The anatomy of a DQG certificate for chloroethylene (H₂CCHCl) with C1–C2 at 2.6 Å, (10e, 9o)

The model geometry is planar Cs, with these bond lengths in Å: C1–C2 1.32; C2–Cl 1.72; C1–H1 1.08; C1–H2 1.08; C2–H3 1.08. Angles: Cl–C2–C1 123°, H1–C1–C2 120°, H2–C1–C2 122°, H3–C2–C1 124°. Dihedral: H1–C1–C2–Cl 180°. From there C1–C2 is set to 2.6 Å, the pieces moving rigidly. H is the Coulomb Hamiltonian of 10 electrons in the 9 natural orbitals of a ¹A′ CASSCF/def2-SVP solution, with 11 inner orbitals (10 a′, 1 a″) kept full. This finite model is defined by its integrals in double precision, and its lower bounds say nothing about the continuum.

Orbitals (Cs labels; main atomic weights):
1 (a″): Cl 3pπ
2 (a′): σ(C1–H2); H2 1s 43%, C1 2p 36%
3 (a′): σ(C2–Cl); Cl 3p 60%, C2 2p 26%
4 (a′): σ(C1–C2); C1 2p 37%, C2 2p 35%
5 (a″): π(C1–C2); C1 2p 50%, C2 2p 46%
6 (a″): π*(C1–C2); C1 2p 49%, C2 2p 46%
7 (a′): σ*(C1–C2); C1 2p 38%, C2 2p 30%, C2 2s 15%
8 (a′): σ*(C2–Cl); C2 2p 42%, Cl 3p 35%
9 (a′): σ*(C1–H2); H2 1s 54%, C1 2p 29%

The determinant Φ with occupations |222220000⟩ lies at −536.3188 hartree. E is H's lowest singlet eigenvalue, in millihartree (mEh) from there, and −E will be called the correlation energy. Which spin and symmetry blocks of the D, Q and G conditions carry the lower bound, and which squares hold its slack?

Energy bounds are rounded outwards (lower ones down, upper ones up). The gaps and percentages that follow come from the printed numbers, except the channels' shares in Φ and Ψ, which are rounded to add up to 100%.

⟨H⟩ is linear in the one- and two-electron density matrices (the moments), so its minimum under conditions that every state obeys is a lower bound, here certified in interval arithmetic. The minimizing moments are called the optimum. With annihilators a, occupations n = a†a and their total N, ⟨B†B⟩ ≥ 0 for any linear combination B of monomials aa (D), a†a† (Q) or a†a (G). For aaa (T1) or a†aa (T2), the three-electron terms cancel in ⟨B†B + BB†⟩ ≥ 0. T2′ is ⟨B†B + CC†⟩ ≥ 0, where C is of type a†aa and B adds single annihilators to it. The moments are spin-invariant, and obey the sum rules ⟨X(N − 10)⟩ = ⟨XS_z⟩ = 0 for X = 1 or a†a. So the 10 electrons form 15 singlet and 30 triplet pairs, and the 8 holes 10 and 18. The singlet operators are P(p,q) = (a_p↑a_q↓ + a_q↑a_p↓)/√2, P(p,p) = a_p↑a_p↓ and C(p,q) = (a†_p↑a_q↑ + a†_p↓a_q↓)/√2, and the triplets are represented by R(p,q) = a_p↑a_q↑ and M(p,q) = a†_p↑a_q↓. Each condition thus splits into a singlet and a triplet channel, which are matrices with a row for each operator.

Full CI (2,688 ¹A′ functions) gives a state Ψ with the leading weights |222220000⟩ 0.464, |222202000⟩ 0.254, |222111100⟩ 0.123, |222020200⟩ 0.071, |222002200⟩ 0.055, |220220020⟩ 0.0044 and occupations 1.995, 1.980, 1.971, 1.609, 1.233, 0.770, 0.394, 0.029, 0.019. With such a weight, Φ may lie well above the Hartree–Fock determinant, which would make relative gaps look smaller. Ψ proves E ≤ −290.146 and is numerically exact, so a lower bound's gap to that is its own slack. DQG gives E ≥ −303.87 in 0.6 s, a gap of 13.724 mEh, or 4.7% of the correlation energy.

The multipliers found write H − L = Σ w B†B, with L the bound and w ≥ 0 in mEh, up to the sum rules and the spin average. So in Φ the squares add up to −L = 303.87 mEh. These are the largest, with the leading terms of each normalized B (all such details are uncertified).
block | terms of B that annihilate Φ | its other terms | w | ⟨B†B⟩ in Φ | product
G singlet A′ | 0.47 C(9,9) − 0.38 C(8,8) + 0.30 C(4,7) + … | 0.46 C(2,2) − 0.34 C(3,3) − 0.23 C(6,5) − 0.20 C(1,1) + 0.14 C(7,4) + … | 1628 | 0.071 | 116
G singlet A′ | 0.78 C(3,8) + 0.19 C(7,7) − 0.18 C(1,6) + … | 0.18 C(4,4) + 0.15 C(5,5) − 0.14 C(3,3) − 0.12 C(1,1) + 0.11 C(6,5) + … | 946 | 0.037 | 35.0
G singlet A′ | 0.84 C(2,9) − 0.19 C(9,9) − 0.17 C(3,8) + … | −0.19 C(2,2) − 0.13 C(6,5) + 0.12 C(7,4) + 0.10 C(4,4) + 0.09 C(9,2) + … | 753 | 0.040 | 30.1
Q singlet A′ | 0.64 P†(4,4) + 0.42 P†(2,2) + 0.40 P†(2,9) + … | 0.30 P†(7,7) + 0.14 P†(6,6) + … | 184 | 0.11 | 20.2
That is 66% of the sum.

In Ψ they add up to the gap, and the bound would be exact if every B annihilated Ψ. These are the largest there.
block | terms of B that annihilate Φ | its other terms | w | ⟨B†B⟩ in Ψ | product
G triplet A′ | 0.51 M(4,4) + 0.35 M(5,5) + 0.33 M(2,2) + … | 0.05 M(7,4) − 0.05 M(6,5) + 0.02 M(8,3) | 101 | 0.015 | 1.52
G triplet A′ | 0.79 M(3,8) − 0.40 M(8,8) − 0.27 M(3,3) + … | −0.09 M(8,3) − 0.03 M(6,5) + 0.02 M(7,4) + … | 577 | 0.0012 | 0.692
G singlet A′ | 0.47 C(9,9) − 0.38 C(8,8) + 0.30 C(4,7) + … | 0.46 C(2,2) − 0.34 C(3,3) − 0.23 C(6,5) − 0.20 C(1,1) + 0.14 C(7,4) + … | 1628 | 0.00042 | 0.684
G triplet A′ | 0.59 M(9,9) + 0.52 M(2,2) − 0.35 M(3,8) + … | 0.04 M(8,3) + … | 233 | 0.0027 | 0.629
That is 26% of the sum.

Each channel's share of those two sums, over all its squares before rounding, and the bound without it:
channel | rows | in Φ | in Ψ | E ≥ without it | factor on the gap
D singlet | 45 | 8% | 7% | −309.46 | ×1.41
D triplet | 36 | < 1% | 4% | −304.07 | ×1.01
Q singlet | 45 | 14% | 11% | −318.3 | ×2.05
Q triplet | 36 | < 1% | 4% | −304.41 | ×1.04
G singlet | 81 | 72% | 42% | −2121 | ×133
G triplet | 81 | 6% | 32% | −314.7 | ×1.79

Without the G singlet, the optimum violates G, for example on orbitals 4 [σ(C1–C2)], 5 [π(C1–C2)], 6 [π*(C1–C2)] and 7 [σ*(C1–C2)]. Take B₁ = a†₆↓a₅↓, B₂ = a†₇↓a₄↓ and B₃ = a†₄↑a₇↑.
rounded mean of | Ψ | optimum
B₁†B₁ = n₅↓(1−n₆↓) = n₅↓ − n₅↓n₆↓ | 0.572 | 0.387
B₂†B₂ = n₄↓(1−n₇↓) = n₄↓ − n₄↓n₇↓ | 0.761 | 0.381
B₃†B₃ = (1−n₄↑)n₇↑ = n₇↑ − n₄↑n₇↑ | 0.153 | 0.303
B₁†B₂ = a†₅↓a₆↓a†₇↓a₄↓ = −a†₅↓a†₇↓a₆↓a₄↓ | −0.099 | 0.058
B₁†B₃ = a†₅↓a₆↓a†₄↑a₇↑ = −a†₄↑a†₅↓a₇↑a₆↓ | 0.117 | 0.397
B₂†B₃ = a†₄↓a₇↓a†₄↑a₇↑ = a†₄↑a†₄↓a₇↓a₇↑ | −0.309 | −0.416
For B = B₁ − B₂ − B₃, the last column gives ⟨B†B⟩ = 0.387 + 0.381 + 0.303 − 2×0.058 − 2×0.397 − 2×0.416 = −0.671, against 0.832 in Ψ.

Without the Q singlet, the optimum violates Q, for example on orbitals 4 [σ(C1–C2)] and 7 [σ*(C1–C2)]. Take B₁ = a†₇↑a†₇↓ and B₂ = a†₄↑a†₄↓.
rounded mean of | Ψ | optimum
B₁†B₁ = (1−n₇↑)(1−n₇↓) = 1 − n₇↑ − n₇↓ + n₇↑n₇↓ | 0.738 | 0.750
B₂†B₂ = (1−n₄↑)(1−n₄↓) = 1 − n₄↑ − n₄↓ + n₄↑n₄↓ | 0.131 | 0.108
B₁†B₂ = a₇↓a₇↑a†₄↑a†₄↓ = a†₄↑a†₄↓a₇↓a₇↑ | −0.309 | −0.338
In the last column the cross term's size exceeds the Cauchy–Schwarz limit √(0.750×0.108) = 0.285. For B = B₁ + 2B₂, ⟨B†B⟩ = 0.750 + 4×0.108 − 4×0.338 = −0.170, against 0.026 in Ψ.

Without the G triplet, the optimum violates G, for example on orbitals 4 [σ(C1–C2)] and 5 [π(C1–C2)]. Take B₁ = a†₅↑a₅↓ and B₂ = a†₄↑a₄↓.
rounded mean of | Ψ | optimum
B₁†B₁ = (1−n₅↑)n₅↓ = n₅↓ − n₅↑n₅↓ | 0.066 | 0.033
B₂†B₂ = (1−n₄↑)n₄↓ = n₄↓ − n₄↑n₄↓ | 0.065 | 0.015
B₁†B₂ = a†₅↓a₅↑a†₄↑a₄↓ = a†₄↑a†₅↓a₅↑a₄↓ | −0.051 | −0.049
In the last column the cross term's size exceeds the Cauchy–Schwarz limit √(0.033×0.015) = 0.022. For B = B₁ + B₂, ⟨B†B⟩ = 0.033 + 0.015 − 2×0.049 = −0.050, against 0.029 in Ψ.

Without the D singlet, the optimum violates D, for example on orbitals 5 [π(C1–C2)], 6 [π*(C1–C2)] and 7 [σ*(C1–C2)]. Take B₁ = a₅↓a₅↑, B₂ = a₆↓a₆↑ and B₃ = a₇↓a₇↑.
rounded mean of | Ψ | optimum
B₁†B₁ = n₅↑n₅↓ | 0.551 | 0.585
B₂†B₂ = n₆↑n₆↓ | 0.319 | 0.329
B₃†B₃ = n₇↑n₇↓ | 0.132 | 0.138
B₁†B₂ = a†₅↑a†₅↓a₆↓a₆↑ | −0.416 | −0.443
B₁†B₃ = a†₅↑a†₅↓a₇↓a₇↑ | −0.021 | −0.093
B₂†B₃ = a†₆↑a†₆↓a₇↓a₇↑ | 0.016 | −0.013
For B = 2B₁ + 2B₂ + B₃, the last column gives ⟨B†B⟩ = 4×0.585 + 4×0.329 + 0.138 − 8×0.443 − 4×0.093 − 4×0.013 = −0.174, against 0.264 in Ψ.

Without the Q triplet, the optimum violates Q, for example on orbitals 3 [σ(C2–Cl)] and 8 [σ*(C2–Cl)]. For B = a†₃↑a†₈↑, B†B = (1−n₃↑)(1−n₈↑) = 1 − n₃↑ − n₈↑ + n₃↑n₈↑ has the mean 0.0016 in Ψ, but −0.0012 in that optimum.

Dropping a single symmetry block of G gives these lower bounds, and factors on the gap.
symmetry | rows | singlet | triplet
A′ | 45 | −2120 (×133) | −314.7 (×1.79)
A″ | 36 | −311.7 (×1.57) | −304.15 (×1.02)

Adding three-index channels to DQG, one at a time:
added | rows | E ≥ | gap closed | seconds
T1 doublet | 240 | −295.30 | 62% | 1.1
T1 quartet | 84 | −303.19 | 5.0% | 0.6
T2′ doublet | 738 | −291.201 | 92% | 8.8
T2′ quartet | 324 | −297.00 | 50% | 1.4
all four | 1386 | −291.176 | 92% | 11